The monomer–dimer gas on a two-dimensional net with coordination 3 and 7

The infinite net has sites A and B in each cell (r₁,r₂). The bonds are A–B, A–B(1,0), A–B(0,−1), B–B(1,0), B–B(0,1) and their translates, where a bare letter means cell 0. Dimers cover bonds, no two sharing a site, with activity z = 1. Bound the pressure p = lim (ln Z)/N per site.

Bounds are rounded outwards (lower ones down, upper ones up). Gaps and percentages come from the printed numbers.

By Heilmann–Lieb the matching polynomial's roots are real, with squares x ≤ 4(7 − 1) = 24. So p is the mean of g(x) = ½ ln(1 + x), whose derivatives alternate in sign. By Godsil, ⟨xᵏ⟩ counts closed walks of length 2k on the tree of self-avoiding paths.

From A, the paths of 1, 2, … steps number 3, 18, 80, 332, 1338, and the closed walks of 2, 4, … steps 3, 3² + 3×6 = 27, 3³ + 2×3×18 + 3×6² + 80 = 323, then 4371 and 63263.
From B, the paths of 1, 2, … steps number 7, 30, 124, 504, 1998, and the closed walks of 2, 4, … steps 7, 7² + 3×2 + 4×6 = 79, 7³ + 2×7×30 + 3×2² + 4×6² + 124 = 1043, then 14895 and 222927.
With two rings of 3 bonds per cell, the mean first departs from that on the tree of all non-reversing paths at k = 3: 689 − 6×2/2 = 683.

For k = 0, 1, …, the moments mₖ = ⟨xᵏ⟩ begin 1, 5, 53, 683, 9633, 143095, 2198093, 34563653. The means of (24 − x)xᵏ begin 19, 67, 589, 6759, 88097, 1236187.

A Gauss, Radau or Lobatto rule replaces the spectrum by a few weighted nodes with the same moments up to order K, fixing none, one or both ends of x's range as nodes. The others are the roots of a polynomial that is orthogonal under the weight which vanishes at those ends. The rule integrates a Hermite interpolant of g, whose remainder has one sign, so rules with a node at 0 give lower bounds and the others upper bounds.
K = 1: Lobatto gives (19/24) g(0) + (5/24) g(24), so p ≥ 0.335.
   Gauss gives g(5), so p ≤ 0.896.
K = 2: Radau gives (28/53) g(0) + (25/53) g(53/5), so p ≥ 0.578.
   Radau gives (361/389) g(67/19) + (28/389) g(24) ≈ 0.701 + 0.116, so p ≤ 0.817.
K = 3: Lobatto gives 0.4741 g(0) + 0.5011 g(589/67) + (101/4076) g(24) ≈ 0 + 0.5716 + 0.0399, so p ≥ 0.611.
   Gauss, from the roots of 14x² − 209x + 303, gives 0.7111 g(1.627) + 0.2889 g(13.30) ≈ 0.3434 + 0.3843, so p ≤ 0.728.
K = 4: Radau, from the roots of 303x² − 5983x + 22030, gives 0.3710 g(0) + 0.4360 g(4.896) + 0.19295 g(14.850) ≈ 0 + 0.3868 + 0.2666, so p ≥ 0.653.
   Radau, from the roots of 3351x² − 44479x + 52966, gives 0.6641 g(1.323) + 0.3270 g(11.95) + 0.008927 g(24) ≈ 0.280 + 0.419 + 0.014, so p ≤ 0.713.
K = 5: Lobatto, from the roots of 26483x² − 480362x + 1551263, gives 0.3462 g(0) + 0.4256 g(4.204) + 0.2252 g(13.94) + 0.003040 g(24) ≈ 0 + 0.351 + 0.304 + 0.005, so p ≥ 0.660.
   Gauss, from the roots of 4087x³ − 98491x² + 562724x − 385018, gives 0.54914 g(0.7898) + 0.31002 g(7.586) + 0.14084 g(15.722) ≈ 0.1598 + 0.3333 + 0.1984, so p ≤ 0.692.
K = 6: Radau, from the roots of 192509x³ − 5524946x² + 43995717x − 82534816, gives 0.2895 g(0) + 0.3725 g(2.713) + 0.2302 g(9.709) + 0.1078 g(16.28) ≈ 0 + 0.2443 + 0.2729 + 0.1536, so p ≥ 0.670.
   Radau, from the roots of 6444115x³ − 145498342x² + 757242843x − 452237912, gives 0.5215 g(0.6845) + 0.3119 g(6.786) + 0.1656 g(15.11) + 0.001039 g(24) ≈ 0.136 + 0.320 + 0.230 + 0.002, so p ≤ 0.688.

Gaps are relative to the last row's midpoint, p ≈ 0.678, and K = 9 is skipped.
K | p ≥ | p ≤ | gap/p
6 | 0.670 | 0.688 | 2.7%
7 | 0.6726 | 0.6820 | 1.4%
8 | 0.6756 | 0.6810 | 0.80%
10 | 0.6771 | 0.6789 | 0.27%
11 | 0.67730 | 0.67828 | 0.14%
These rules and 11 exact moments took 0.7 s. The Mayer series begins 5/2 − 53/4 + 683/6 − 9633/8 ≈ −1101, with growing terms. Over a range of z, K = 8 gives:
z | p ≥ | p ≤
1/4 | 0.325900 | 0.325987
1/2 | 0.48362 | 0.48454
1 | 0.6756 | 0.6810
2 | 0.895 | 0.915
4 | 1.133 | 1.182
10 | 1.465 | 1.579

The covered share of the sites is ρ = ⟨zx/(1 + zx)⟩. Its derivatives in x alternate too, and the rules without the top node are Padé approximants. These are the first few.
ρ ≤ 5z/(1 + 5z) ≤ 0.8334
ρ ≥ 25z/(5 + 53z) ≥ 0.4310
ρ ≤ (70z + 303z²)/(14 + 209z + 303z²) ≤ 0.7092
ρ ≥ (1515z + 13856z²)/(303 + 5983z + 22030z²) ≥ 0.5428
ρ ≤ (20435z + 275844z² + 385018z³)/(4087 + 98491z + 562724z² + 385018z³) ≤ 0.6487
K = 11 gives 0.6042 ≤ ρ ≤ 0.6098. The Bethe approximation, which ignores rings, gives p ≈ 0.6803, and that lies 0.30% of p above the upper bound.